Bounds on the magnetization curve of the spin-1/2 Heisenberg antiferromagnet on a six-coordinated tetragonal net, J = (1/2, 1/3, 1)

Spins 1/2 sit on an infinite six-coordinated tetragonal net. Its 3D cell has four sites (A1 to A4), and A4(0,0,1) is A4 shifted by (0,0,1) cells. Each cell's twelve bonds form three symmetry classes:
class 1, J₁ = 1/2: A1–A2, A1–A4(0,0,1), A2–A3, A3–A4 (making chains)
class 2, J₂ = 1/3: A1–A2(−1,0,1), A1–A4(0,1,0), A2–A3(0,1,1), A3–A4(1,0,1) (making chains)
class 3, J₃ = 1: A1–A1(1,0,0), A2–A2(0,1,0), A3–A3(1,0,0), A4–A4(0,1,0) (making chains)
H = Σ J Sᵢ·Sⱼ − h Σ Sᶻᵢ counts each bond once, with ħ = 1. Bound the ground-state energy per site e at every h ≥ 0, and the field h* at which all spins become polarized.

Decimal bounds and ranges are rounded outwards (lower ends down, upper ends up), the cone's coefficient of sin²θ up and its highest h down. Gaps and the trial energy's size come from the rounded bounds.

Let c₁, c₂, c₃ be the mean of ⟨S·S⟩ over each class, and m that of ⟨Sᶻ⟩. Then e = (1/2)c₁ + (1/3)c₂ + c₃ − hm. A piece with total spin T has Tᶻ ≤ T, so any rising line under its levels, plotted against T, is an operator inequality in Tᶻ. Averaged over the piece's symmetry copies, it holds for these means in any state. S₁, S₂, … are a piece's spins as listed, and a sum of spins shares its letter with its quantum number.

The bond A1–A2 has levels −3/4, 1/4 at T = 0, 1, so c₁ ≥ max[−3/4, 2m − 3/4].
The bond A1–A2(−1,0,1) likewise gives c₂ ≥ max[−3/4, 2m − 3/4].
The bond A1–A1(1,0,0) likewise gives c₃ ≥ max[−3/4, 2m − 3/4].
(a) On the six-arm star {A1, A2, A1(1,0,0), A1(−1,0,0), A4(0,1,0), A4(0,0,1), A2(−1,0,1)}, K = S₂+…+S₇ and T = S₁+K give S₁·K = (1/2)T(T+1) − (1/2)K(K+1) − 3/8. Its lowest level for each T is −1, −3/2, −2, 3/2 at T = 1/2, 3/2, 5/2, 7/2, and Tᶻ averages to 7m. So
  2c₁ + 2c₂ + 2c₃ ≥ max[−2, (49/2)m − 43/4].
(b) On the four-arm star {A1, A2, A1(1,0,0), A1(−1,0,0), A4(0,0,1)}, K = S₂+S₃+S₄+S₅ and T = S₁+K give S₁·K = (1/2)T(T+1) − (1/2)K(K+1) − 3/8. Its lowest level for each T is −1, −3/2, 1 at T = 1/2, 3/2, 5/2, and Tᶻ averages to 5m. So
  2c₁ + 2c₃ ≥ max[−3/2, (25/2)m − 21/4].
(c) On the three-arm star {A1, A1(1,0,0), A1(−1,0,0), A4(0,1,0)}, K = S₂+S₃+S₄ and T = S₁+K give S₁·K = (1/2)T(T+1) − (1/2)K(K+1) − 3/8. Its lowest level for each T is −3/4, −5/4, 3/4 at T = 0, 1, 2, and Tᶻ averages to 4m. So
  c₂ + 2c₃ ≥ max[−5/4, 8m − 13/4].

Minimizing e under these, with c₁ ≤ 1/4, c₂ ≤ 1/4, c₃ ≤ 1/4 and |m| ≤ 1/2, gives a broken line:
h | optimal c₁, c₂, c₃ | optimal m | e ≥
0 to 1 | −1/4, −1/4, −1/2 | 1/8 | −17/24 − (1/8)h
1 to 5/3 | −3/8, −1/4, −3/8 | 3/16 | −31/48 − (3/16)h
5/3 to 11/3 | −1/3, −1/3, −1/3 | 5/24 | −11/18 − (5/24)h
above 11/3 | 1/4, 1/4, 1/4 | 1/2 | 11/24 − (1/2)h
As e is concave in h, and its slope is at least −1/2, only the corners need proof, each by a positive combination of the inequalities:
  h = 0: e = (1/12)(c₁ + c₂ + c₃) + (5/12)(c₁ + c₃) + (1/4)(c₂ + 2c₃) ≥ −1/12 − 5/16 − 5/16 = −17/24
  h = 1: e = (1/2)(c₃ − 2m) + (1/3)(c₁ + c₂ + c₃) + (1/6)(c₁ + c₃) ≥ −3/8 − 1/3 − 1/8 = −5/6
  h = 5/3: e = (1/6)(c₁ − 2m) + (2/3)(c₃ − 2m) + (1/3)(c₁ + c₂ + c₃) ≥ −1/8 − 1/2 − 1/3 = −23/24
  h = 11/3: e = (1/2)(c₁ − 2m) + (1/3)(c₂ − 2m) + (c₃ − 2m) ≥ −3/8 − 1/4 − 3/4 = −11/8

Trial states give upper bounds. In the cone state the spins have azimuth 0° at A1, 120° at A2, 255° at A3, 30° at A4, advancing by 180°, 180° and 210° per cell along the axes, and one polar angle θ. So e ≤ −0.4017 sin²θ + (11/24) cos²θ − (1/2)h cos θ, which is least at cos θ ≈ 0.2907 h, up to 1.
State 1 has all spins up: c₁ = 1/4, c₂ = 1/4, c₃ = 1/4 and m = 1/2, so e ≤ 11/24 − (1/2)h.

The pieces are added one at a time below. Gaps are relative to 0.401, the size of the trial energy at h = 0. The last column is what the inequalities allow once e is at most the trial energy, before that is rounded.
h | e ≥ from bonds | with (a) | with (b) | with (c) | e ≤ | gap | m over its saturated value
0 | −1.375 | −0.917 | −0.834 | −0.709 | −0.401 (cone) | 77% | ≤ 0.54
1 | −1.375 | −0.917 | −0.834 | −0.834 | −0.474 (cone) | 90% | ≤ 0.68
2 | −1.375 | −1.028 | −1.028 | −1.028 | −0.692 (cone) | 84% | ≤ 0.82
3 | −1.375 | −1.237 | −1.237 | −1.237 | −1.055 (cone) | 45% | 0.23 to 0.96

Above h = 11/3 the lower bound equals the polarized state's energy, so h* ≤ 11/3. The cone is lower than that state up to h = 3.440. So 3.440 ≤ h* ≤ 3.667.